Band bottom of a tetragonal array of quantum dots with space group P4/mcc

A particle in the infinite continuum has H = −∇²/(4π²) + V. The cell is spanned by perpendicular vectors of lengths 1, 1 and 0.8. With centres in fractional coordinates, V = −20 in balls of radius 0.16 centred at (0.05, 1/4, 1/2), (0.05, 3/4, 0), (1/4, 0.05, 0), (1/4, 0.95, 1/2), (3/4, 0.05, 1/2), (3/4, 0.95, 0), (0.95, 1/4, 0) and (0.95, 3/4, 1/2); and V = 0 elsewhere. Bound its least energy E₀.

Bounds are rounded outwards (lower ones down, upper ones up), and each term in a sum's upper bound is rounded up. Percentage widths come from the printed numbers.

The balls fill f = 8×(4π/3)×0.16³/0.8 ≈ 0.171573 of the cell. So ⟨V⟩ ≈ −3.4315, its variance is σ² ≈ 56.85, and −20 ≤ E₀ ≤ −3.43. Wave vectors are listed in the reciprocal basis, so exp(2πi G·r) is periodic for integers G = (h, j, l), and |G|² = h² + j² + 1.5625l². The ground state is periodic, and every wave but the constant has kinetic energy t = |G|² ≥ 1. Temple's bound fails, since 1 − 20 doesn't exceed ⟨V⟩. Capping all those t at 1 lowers H to 1 + V minus the projector on the constant. So E is a lower bound if 1 + V − E is positive, with harmonic mean at least 1. At E = −19.18 that mean is 1/(0.171573/0.18 + 0.828427/20.18) ≈ 1.006.

The Fourier coefficients are V(G) = V f F S, where F = 3(sin x − x cos x)/x³ at x = 2π|G| × radius, and S is the mean of exp(−2πi G·r) over the centres. Let w sum |V(G)|² over a set of equivalent G, so that by Parseval the w total σ². Among the first shells, it vanishes for (0, 0, 1), (1, 1, 0), (1, 0, 1), (1, 1, 1) and (2, 0, 1). Off the constant, H ≥ t − 20, so by the Schur complement any E below −19 with Σ w/(t − 20 − E) ≤ ⟨V⟩ − E is a lower bound. Try E = −20.02, with F and w calculated from unrounded values:

G | count | t | x | F | S | w | w/(t + 0.02) ≤
(1, 0, 0) | 4 | 1 | 1.01 | 0.903 | 0.476 | 8.6752 | 8.506
(2, 0, 0) | 4 | 4 | 2.01 | 0.650 | −0.095 | 0.181 | 0.046
(2, 1, 0) | 8 | 5 | 2.25 | 0.578 | −0.476 | 7.112 | 1.417

The remaining 40.882, or 72% of σ², has t ≥ 6.25 and adds at most 6.521. The total, 16.490, is under ⟨V⟩ − E ≥ 16.588, so E₀ ≥ −20.02, which is worse than −19.18, and even than min V.

In real space, cut out a ball of radius 0.18 around each dot, with a free (Neumann) wall, which can only lower the energy. These don't overlap, and H ≥ 0 between them. At E = −15.84 the radial solution sin(qr)/r has q ≈ 12.815, no node, and u′/u ≈ −12.92 at r = 0.16. The outer solution, with decay rate 25.01 and no slope at the wall, has the lower value −12.94 there. Joined, they make a positive u with Hu ≥ Eu, so E₀ ≥ −15.84, which is better than −19.18.

Now keep all waves below t = Λ, and write [g] for a function's matrix in them. Schur's bound subtracts ([V²] − [V]²)/(Λ − 20 − E) from [V]. Capping the kinetic energy at Λ replaces [V] by [1/(Λ + V − E)]⁻¹ − Λ + E, since a positive g is at least [1/g]⁻¹. Either way, E is a lower bound if t plus that matrix has no eigenvalue below E.

waves | Λ | Ritz (upper) | Schur | capped | width/(⟨V⟩ − E₀) | time
1 | 1 | −3.43 | −22.06 | −19.18 | 153% | 3 ms
19 | 3.56 | −7.32 | −22.85 | −17.53 | 99% | 4 ms
47 | 6.25 | −8.87 | −21.39 | −16.07 | 70% | 7 ms
153 | 13 | −12.64 | −17.39 | −14.68 | 20% | 32 ms
395 | 24.25 | −13.68 | −14.55 | −14.22 | 5.2% | 0.2 s
1011 | 45 | −13.75 | −14.08 | −14.00 | 2.4% | 2.1 s

So −14.00 ≤ E₀ ≤ −13.75. The table's percentages take ⟨V⟩ − E₀ as 10.3185. From 153 waves on, the width falls about as Λ^−1.7. The Ritz state has kinetic energy 4.4, and 91% of its weight in the balls, which fill 17%.

Second-order perturbation theory has Σw/t ≈ 8.675 + 0.045 + 1.422, plus at most 6.542. Its energy, in [−20.12, −13.57], isn't placed on either side of E₀ by these bounds.

At other strengths:

V scaled by | ⟨V⟩ | capped, one wave | E₀ from 395 waves
−1 | 3.43 | 0.16 | [0.525, 0.559]
0.25 | −0.86 | −4.21 | [−1.900, −1.830]
1 | −3.43 | −19.18 | [−14.22, −13.68]
4 | −13.73 | −79.18 | [−73.1, −71.4]